Stability against breakup of charges (+2, +2, −1, −2) of masses (10, 10, 1, 1) in a plane

Four point charges move in a continuous plane, with H = Σ pᵢ²/2mᵢ + Σᵢ<ⱼ qᵢqⱼ/rᵢⱼ and ħ = 1. Particles 1 to 4 have charges +2, +2, −1, −2 and masses 10, 10, 1, 1. E is the bottom of the spectrum, at zero total momentum, with identical particles symmetric in space. Labels such as 13 name groups of particles. Is there a bound state, and by how much?

All bounds are rounded outwards (lower ones down, upper ones up), with T and the required −V rounded up. Percentages come from the printed numbers and, except the first trial function's, are rounded down.

By the HVZ theorem the continuum starts at the lowest breakup into two fragments. A trial energy proves binding only against lower bounds on those. A fragment with no attraction counts as 0, and a pair with attraction −g/r and ν = 1/mᵢ + 1/mⱼ has −2g²/ν. Triples are bounded below by a verified local energy (Barta) or by their pairs. Upper bounds come from Gaussians or from their own breakups. Rounded outwards:
13, 23: g = 2, ν = 1.1, energy [−7.273, −7.272]
14, 24: g = 4, ν = 1.1, energy [−29.091, −29.090]
123: [−7.291, −7.272], not shown to be below its pair 13
124: [−35.632, −35.359], at least 21% below its pair 14
134, 234: [−29.163, −29.090], not shown to be below its pair 14

The breakups, up to symmetry, are:
fragments | their charges | energy
13 + 24 | +1, 0 | [−36.364, −36.362]
124 + 3 | +2, −1 | [−35.632, −35.359]
134 + 2 | −1, +2 | [−29.163, −29.090]
123 + 4 | +3, −2 | [−7.291, −7.272]
12 + 34 | +4, −3 | 0
The lowest is 13 + 24.

A first trial function is exp(−Σ aᵢⱼrᵢⱼ²), with a₁₃ = a₂₃ = 2.3, a₁₄ = a₂₄ = 8.9 and the rest zero. Its kinetic energy is Σaν ≈ (2 × 2.3 × 1.1 + 2 × 8.9 × 1.1) ≈ 24.6. Each ⟨1/r⟩ is √(2π/Ω), where Ω is the pair's resistance in a network of conductances aᵢⱼ: Ω₁₂ = 0.1786, Ω₁₃ = Ω₂₃ = 0.2620, Ω₁₄ = Ω₂₄ = 0.1008, Ω₃₄ = 0.2736. The potential energy is 4 × 5.931 − 4 × 4.897 − 8 × 7.895 + 2 × 4.792 ≈ −49.4. The total, about −24.8, is 32% short of −36.364.

Sums of such Gaussians, symmetrized and with every aᵢⱼ locally optimized as a random search adds terms, under a growing cap on their widths, give in ball arithmetic the upper bounds U. Margins are relative, and rounded down.
Gaussians | U | margin below −36.364 | seconds
1 | −31.0 | −14.8% | 0.02
3 | −39.2 | 7.79% | 0.07
8 | −42.1 | 15.7% | 0.3
20 | −42.930 | 18.0% | 1
60 | −43.106 | 18.5% | 2.7
200 | −43.119 | 18.5% | 11

U first passes −36.364 with three Gaussians. The system is bound, by at least 6.75. A separate splitting of H into triples gives E ≥ −48.75, so the binding energy is at most 12.4.

In the last trial state (⟨1/r⟩ is rounded so as to raise the energy, and ⟨r⟩ is uncertified):
pairs | qᵢqⱼ | ⟨1/r⟩ | ⟨r⟩ | ⟨r⟩ of the pair alone
12 | +4 | 5.5701 | 0.226 | –
13, 23 | −2 | 6.4381 | 0.293 | 0.275
14, 24 | −4 | 11.598 | 0.174 | 0.138
34 | +2 | 5.0103 | 0.327 | –
Its potential energy is thus V ≤ −86.235, and its kinetic energy is found to be T ≤ 28.538/m₁ + 28.538/m₂ + 7.0476/m₃ + 30.365/m₄. For other masses the same state, best dilated, gives E ≤ −V²/(4T). That proves binding if it's below each breakup whose fragments don't have opposite charges, since a 1/r tail binds any that do. For example:
change | T | E ≤ | those breakups ≥ | verdict
m₁ × 0.8 | 43.834 | −42.41 | −36.21 (13 + 24) | bound
m₁ × 1.25 | 42.550 | −43.69 | −36.91 (14 + 23) | bound
m₃ × 0.8 | 44.883 | −41.42 | −35.02 (13 + 24) | bound
m₃ × 1.25 | 41.711 | −44.57 | −37.98 (13 + 24) | bound
m₄ × 0.8 | 50.712 | −36.66 | −30.98 (13 + 24) | bound
m₄ × 1.25 | 37.048 | −50.18 | −42.83 (13 + 24) | bound
m₁ and m₂ × 0.8 | 44.548 | −41.73 | −35.56 (13 + 24) | bound
m₁ and m₂ × 1.25 | 41.979 | −44.28 | −37.04 (13 + 24) | bound
At the original masses it's enough that −V ≥ 79.198 > √(4 × 43.121 × 36.364). The repulsions add up to at most 32.31 and can only raise thresholds, so they could all be 21% stronger.